A correlation in the Ising ferromagnet on the prismatic pentagonal lattice

The infinite prismatic pentagonal lattice has sites A, B and C in each cell (x,y). The bonds are A–B, A–B(−1,0), A–C(0,−1), B–C, C–C(1,0) and their translates, where a bare letter means cell 0. Each site has a spin + or −, and δᵢⱼ is 1 for equal spins and 0 otherwise. The Boltzmann weight has a factor (4/3)^δᵢⱼ for each bond. Up to a shift of the energy's zero, that is H = −ΣJσᵢσⱼ with βJ = 0.144. Bound ⟨δᵢⱼ⟩ on sites A and C(0,−1), averaged over the lattice's symmetries, in any periodic Gibbs state.

Bounds are rounded outwards (lower ones down, upper ones up), and the gaps between them come from the printed numbers.

Averaging over lattice symmetries and reversing all spins keeps a state Gibbs. In a Gibbs state any finite set of free sites has Boltzmann probabilities given its boundary (the Dobrushin–Lanford–Ruelle equations), but the boundary's distribution is unknown. So any quantity's average lies between its least and greatest conditional mean, and terms that average to zero by symmetry may be added to it first. The tables give these conditional means, with one boundary state for each distinct row of means, and in each ⟨X⟩ is the wanted average.

Let site 0 = C be free, with the boundary 1 = A(0,1), 2 = B, 3 = C(1,0), 4 = C(−1,0). Take X = (δ₀₁ + δ₀₂)/2.
boundary | odds +:− | X
++++ | 256:81 | 256/337
+++− | 16:9 | 16/25
++−− | 1:1 | 1/2
X is least at ++−−, so ⟨X⟩ ≥ 1/2. X is greatest at ++++, so ⟨X⟩ ≤ 256/337.

Let site 0 = A be free, with the boundary 1 = B, 2 = B(−1,0), 3 = C(0,−1). Take X = δ₀₃.
boundary | odds +:− | X
+++ | 64:27 | 64/91
++− | 4:3 | 3/7
+−+ | 4:3 | 4/7
X is least at ++−, so ⟨X⟩ ≥ 3/7. X is greatest at +++, so ⟨X⟩ ≤ 64/91.

Let sites 0 = B(−1,0) and 1 = A be free, with the boundary 2 = A(−1,0), 3 = C(−1,0), 4 = B, 5 = C(0,−1). Take X = (δ₀₃ + δ₁₅)/2, Y = δ₀₁ and V = (δ₀₂ + δ₁₄)/2. By symmetry ⟨Y⟩ = ⟨V⟩.
boundary | odds ++:+−:−+:−− | X | Y | V | X + (3/4)(Y − V) | X + (4/3)(Y − V)
++++ | 256:108:108:81 | 52/79 | 337/553 | 52/79 | 0.622 | 0.593
+++− | 64:48:27:36 | 14/25 | 4/7 | 29/50 | 31/56 | 0.549
++−+ | 64:48:27:36 | 29/50 | 4/7 | 14/25 | 0.589 | 25/42
++−− | 192:256:81:192 | 64/103 | 384/721 | 64/103 | 0.555 | 0.503
+−+− | 4:3:3:4 | 1/2 | 4/7 | 1/2 | 31/56 | 25/42
X + (3/4)(Y − V) is least at +++− and +−+−, so ⟨X⟩ ≥ 31/56. X + (4/3)(Y − V) is greatest at ++−+ and +−+−, so ⟨X⟩ ≤ 25/42.

Using every such identity gives a linear program for the boundary states' probabilities. Each row below adds one set of free sites, which replaces any that it contains. Gaps are relative to |⟨δᵢⱼ⟩ − 1/2|, the distance from random states, which is 0.0721 at the last row's midpoint.
region added | unknowns | ⟨δᵢⱼ⟩ ≥ | ⟨δᵢⱼ⟩ ≤ | gap | time
each single site | 8 | 0.500 | 0.704 | 283% | 0.02 s
B(−1,0), A | 11 | 0.553 | 0.595 | 58% | 0.02 s
C(0,−1), A | 16 | 0.553 | 0.595 | 58% | 0.02 s
C, C(1,0) | 30 | 0.553 | 0.594 | 57% | 0.03 s
A, B, A(1,0) | 34 | 0.559 | 0.586 | 37% | 0.04 s
B(0,−1), C(0,−1), A | 38 | 0.560 | 0.586 | 36% | 0.04 s
C(0,−1), A, B, A(1,0) | 60 | 0.5683 | 0.5757 | 10% | 0.07 s
C(0,−1), C(1,−1), A, B, A(1,0) | 50 | 0.5683 | 0.5757 | 10% | 0.04 s
C(1,−1), A, B, A(1,0), B(1,0), A(2,0) | 86 | 0.5683 | 0.5757 | 10% | 0.1 s
B(0,−1), C(0,−1), A(1,−1), B(1,−1), C(1,−1), A, A(1,0) | 108 | 0.5702 | 0.5740 | 5.3% | 0.2 s

In row 9, the range is [0.5632, 0.5818] from one region and its own symmetries alone, the same with identities between single sites and [0.5683, 0.5757] with those between pairs. With the weight (4/3)^(δᵢⱼ) changed to w^(δᵢⱼ), row 9 gives [0.5236, 0.5240] at w = 11/10, [0.5446, 0.5465] at w = 6/5, [0.6088, 0.6523] at w = 5/3 and [0.6461, 0.8421] at w = 5/2.